Proving Temple's hypothesis for ¹Σ⁺, ³Σ⁺ and ³Π in LiHeH₂⁵⁺ (line with spacings R, 3R/2 and R, R = 1.25 bohr)

Two electrons move in the continuum around fixed nuclei: Li, H(1), He and H(2) lie on a line in that order, with spacings R, 3R/2 and R, where R = 1.25. In atomic units Ĥ = h₁ + h₂ + 1/r₁₂, with h = −∇²/2 − 3/r_Li − 1/r_H(1) − 2/r_He − 1/r_H(2). Energies omit the nuclear repulsion, 2/1.25 + 3/1.25 + 2/1.875 + 1/3.125 + 6/3.125 + 3/4.375 ≈ 7.992. The point group is C∞v, of whose rotations about the z axis only multiples of 45° are used to sort the states. In each of the sectors ¹Σ⁺ (totally symmetric), ³Σ⁺ and ³Π (transforming like x), the levels are E₀ ≤ E₁ ≤ …, with each multiplet counted once. How much repulsion must a bound on E₁ keep for Temple's inequality to bound E₀?

Bounds are rounded outwards (lower ones and ρ down, upper ones up). Gaps and widths come from the printed numbers, and the gaps are rounded up.

For a normalized ψ of K symmetrized correlated Gaussians, λ = ⟨Ĥ⟩ is an upper bound and r = (Ĥ − λ)ψ is the residual. If λ < ρ ≤ E₁, then (Ĥ − E₀)(Ĥ − ρ) ≥ 0, which gives Temple's E₀ ≥ λ − ‖r‖²/(ρ − λ). Even with half its kinetic energy, h is certified to stay above −13. So with T the electrons' kinetic energy and any s > 0, Ĥ + c ≥ (T + s)/2 for c = 26 + s/2. Dividing the product by Ĥ + c discounts the residual's short wavelengths, and gives the weighted bound E₀ ≥ λ − μ(ρ + c)/(ρ − λ) for a certified μ ≥ 2⟨r|(T + s)⁻¹|r⟩. Both norms are rounded up far enough to cover the rounding of λ.

The states of h below −1.24 are counted by the eigenvalues above 1 of its Birman–Schwinger kernel. Expanding that in 2024 Sturmians, with a bound on the rest, shows that eigenvalue number 25 is at most 0.973, so there are only 24: 10×σ + 5×π + 2×δ. Gaussian orbitals |i⟩ approximate those, and 4×σ + 3×π more, marked °, allow for correlation. Bounds on their residuals prove h ≥ Σ eᵢ|i⟩⟨i| − 1.24(1 − P), where P projects on all 34. These are the main ones used below, with their radius about the centre of charge, their mean inverse distance from each kind of centre (which shows where they sit) and their e:

orbital | √⟨r²⟩ | ⟨1/r_Li⟩ | ⟨1/r_H(1)⟩ | ⟨1/r_He⟩ | ⟨1/r_H(2)⟩ | e
1σ | 1.74 | 2.97 | 0.85 | 0.33 | 0.23 | −6.201
2σ | 1.62 | 0.35 | 0.59 | 1.95 | 0.79 | −4.317
3σ | 1.33 | 0.85 | 1.41 | 0.65 | 0.41 | −3.492
1π | 1.92 | 0.75 | 0.70 | 0.40 | 0.28 | −2.673
4σ | 2.6 | 0.37 | 0.49 | 0.80 | 1.16 | −2.465
5σ | 2.7 | 0.77 | 0.52 | 0.32 | 0.24 | −2.298
2π | 2.2 | 0.45 | 0.49 | 0.64 | 0.47 | −2.240
6σ | 2.5 | 0.48 | 0.50 | 0.65 | 0.41 | −1.963
3π | 2.7 | 0.45 | 0.47 | 0.46 | 0.43 | −1.679
4π | 3.4 | 0.39 | 0.40 | 0.31 | 0.24 | −1.504
8σ | 3.4 | 0.40 | 0.46 | 0.40 | 0.46 | −1.371
5π | 3.9 | 0.31 | 0.32 | 0.37 | 0.31 | −1.312
6π° | 2.4 | 0.91 | 0.81 | 0.39 | 0.29 | −0.874

Without repulsion a configuration has its bare energy, the sum of its e. A state with an electron outside P is only known to lie above −6.201 − 1.24 = −7.441, a ceiling on every bound from these orbitals. Bazley's projection restores part of the repulsion: by Cauchy–Schwarz, 1/r₁₂ is at least the operator that is (Q r₁₂ Q)⁻¹ on a set Q of configurations and 0 elsewhere, so that replacement lowers every level. A bound is set either by an eigenvalue of the matrix inside Q or by something left outside. Q starts from the lowest two configurations. Each later step adds the lowest one outside if that holds the bound down, and otherwise the one that gains most at that step. The first few give a certificate: with their bare energies D on a diagonal and a rounded matrix M ≥ Q r₁₂ Q, completing squares in D + M⁻¹ − x leaves as many negative ones as there are eigenvalues below x. That is done with the exact M⁻¹ and shown rounded, without terms under 0.0005, and rounding M and x can leave it a little below the table's row for the same configurations. The conclusions use each table's last row, and not these short certificates. Each table also shows how far below λ the two bounds on E₀ fall with that ρ, rounded up.

¹Σ⁺ has 14·15/2 (σ⊗σ) + 8·9/2 (π⊗π) + 2·3/2 (δ⊗δ) = 144 configurations. With K = 256 (49 s), λ = −10.7051917, ‖r‖² = 0.311, s = 5, c = 28.5 and μ = 1.72×10⁻⁶.

added to Q | its bare energy | ρ set by | ρ | ρ − λ | Temple gap | weighted gap
nothing |  | 1σ 2σ | −10.518 | 0.1871917 | 1.67 | 0.0001653
(1σ)² | −6.201 − 6.201 = −12.402 | 1σ 2σ | −10.518 | 0.1871917 | 1.67 | 0.0001653
1σ 2σ | −6.201 − 4.317 = −10.518 | Q's matrix | −10.193 | 0.5121917 | 0.608 | 0.0000615
1σ 3σ | −6.201 − 3.492 = −9.693 | Q's matrix | −10.185 | 0.5201917 | 0.598 | 0.0000606
2σ 3σ | −4.317 − 3.492 = −7.809 | Q's matrix | −10.183 | 0.5221917 | 0.596 | 0.0000604
1σ 4σ | −6.201 − 2.465 = −8.666 | Q's matrix | −10.182 | 0.5231917 | 0.595 | 0.0000603
2σ 5σ | −4.317 − 2.298 = −6.615 | Q's matrix | −10.181 | 0.5241917 | 0.594 | 0.0000602
all 144 |  | Q's matrix | −10.178 | 0.5271917 | 0.590 | 0.0000598

Dropping the repulsion already gives ρ > λ. For the first three, with x = −10.186:

rows of M | rows of M⁻¹, to four decimals | diagonal of D + M⁻¹ − x
0.741  −0.058  −0.158 | 1.3839  0.0485  0.1434 | −0.8321
−0.058  3.087  −0.484 | 0.0485  0.3409  0.1023 | 0.0089
−0.158  −0.484  1.688 | 0.1434  0.1023  0.6352 | 1.1282

The quadratic form is about 1.128(v₃ + 0.127v₁ + 0.091v₂)² − 0.850(v₁ − 0.042v₂)² + 0.0011v₂². Outside Q nothing is below 1σ 4σ at −8.666, so E₁ ≥ −10.186, against the table's −10.185.

³Σ⁺ has 14·13/2 (σ⊗σ) + 8·7/2 (π⊗π) + 2·1/2 (δ⊗δ) = 120 configurations. With K = 256 (52 s), λ = −10.1717734, ‖r‖² = 0.321, s = 5, c = 28.5 and μ = 4.35×10⁻⁶.

added to Q | its bare energy | ρ set by | ρ | ρ − λ | Temple gap | weighted gap
nothing |  | 1σ 3σ | −9.693 | 0.4787734 | 0.671 | 0.0001709
1σ 2σ | −6.201 − 4.317 = −10.518 | 1σ 3σ | −9.693 | 0.4787734 | 0.671 | 0.0001709
1σ 3σ | −6.201 − 3.492 = −9.693 | Q's matrix | −9.109 | 1.0627734 | 0.303 | 0.0000794
1σ 4σ | −6.201 − 2.465 = −8.666 | Q's matrix | −9.094 | 1.0777734 | 0.298 | 0.0000784
1σ 6σ | −6.201 − 1.963 = −8.164 | Q's matrix | −9.088 | 1.0837734 | 0.297 | 0.0000780
1σ 8σ | −6.201 − 1.371 = −7.572 | Q's matrix | −9.083 | 1.0887734 | 0.295 | 0.0000776
3σ 5σ | −3.492 − 2.298 = −5.790 | Q's matrix | −9.080 | 1.0917734 | 0.295 | 0.0000774
all 120 |  | Q's matrix | −9.056 | 1.1157734 | 0.288 | 0.0000759

Dropping the repulsion already gives ρ > λ. For the first three, with x = −9.095:

rows of M | rows of M⁻¹, to four decimals | diagonal of D + M⁻¹ − x
3.093  −0.457  0.325 | 0.3370  0.0802  −0.0172 | −1.0860
−0.457  1.799  −0.566 | 0.0802  0.6028  0.0843 | 0.0048
0.325  −0.566  3.737 | −0.0172  0.0843  0.2819 | 0.7109

The quadratic form is about −1.086(v₁ − 0.074v₂ + 0.016v₃)² + 0.711(v₃ + 0.117v₂)² + 0.0010v₂². Outside Q nothing is below 1σ 5σ at −8.499, so E₁ ≥ −9.095, against the table's −9.094.

³Π has 14·8 (σ⊗π) + 8·2 (π⊗δ) = 128 configurations. With K = 256 (86 s), λ = −8.29553, ‖r‖² = 0.426, s = 10, c = 31 and μ = 3.57×10⁻⁵. This ψ also reaches ³Φ, which Bazley's bound puts above −7.441.

added to Q | its bare energy | ρ set by | ρ | ρ − λ | Temple gap | weighted gap
nothing |  | 1σ 2π | −8.441 | −0.14547 | no bound | no bound
1σ 1π | −6.201 − 2.673 = −8.874 | Q's matrix | −8.318 | −0.02247 | no bound | no bound
1σ 2π | −6.201 − 2.240 = −8.441 | Q's matrix | −8.036 | 0.25953 | 1.65 | 0.00316
1σ 3π | −6.201 − 1.679 = −7.880 | Q's matrix | −8.028 | 0.26753 | 1.60 | 0.00307
1σ 5π | −6.201 − 1.312 = −7.513 | Q's matrix | −8.024 | 0.27153 | 1.57 | 0.00303
1σ 6π° | −6.201 − 0.874 = −7.075 | Q's matrix | −8.020 | 0.27553 | 1.55 | 0.00298
1σ 4π | −6.201 − 1.504 = −7.705 | Q's matrix | −8.018 | 0.27753 | 1.54 | 0.00296
all 128 |  | Q's matrix | −7.997 | 0.29853 | 1.43 | 0.00276

In this order it takes two configurations to lift ρ above λ. For the first three, with x = −8.029:

rows of M | rows of M⁻¹, to four decimals | diagonal of D + M⁻¹ − x
1.798  −0.547  0.007 | 0.5915  0.1165  0.0282 | −0.2535
−0.547  2.964  −0.776 | 0.1165  0.3843  0.0972 | −0.0277
0.007  −0.776  3.061 | 0.0282  0.0972  0.3513 | 0.5003

The quadratic form is about 0.500(v₃ + 0.056v₁ + 0.194v₂)² − 0.255(v₁ − 0.435v₂)² + 0.0018v₂². Outside Q nothing is below 1σ 4π at −7.705, so E₁ ≥ −8.029, against the table's −8.028.

Below, E₀ is enclosed by λ and the smallest gap. Separate Ritz calculations bound E₁ from above. The width of E₀'s enclosure is given relative to the ionization energy (the ion's ground energy, from a separate trial function, less this level's upper bound: −6.195 + 10.705 = 4.510 for ¹Σ⁺, −6.195 + 10.171 = 3.976 for ³Σ⁺, −6.195 + 8.295 = 2.100 for ³Π).

sector | leading configurations of E₀ → E₁ (uncertified) | E₀ | width | E₁ | E₁ − E₀
¹Σ⁺ | (1σ)² (95%) → 1σ 2σ (98%) | [−10.7052515, −10.7051917] | 0.0013% | [−10.178, −10.165] | [0.527, 0.541]
³Σ⁺ | 1σ 2σ (99%) → 1σ 3σ (95%) | [−10.1718493, −10.1717734] | 0.0019% | [−9.056, −9.033] | [1.115, 1.139]
³Π | 1σ 1π (76%) → 1σ 2π (71%) | [−8.29829, −8.29553] | 0.13% | [−7.997, −7.976] | [0.298, 0.323]

The lowest triplet is ³Σ⁺, as the same methods give ³Π ≥ −8.29829, ³Δ ≥ −7.556 and at least −7.441 in every other sector.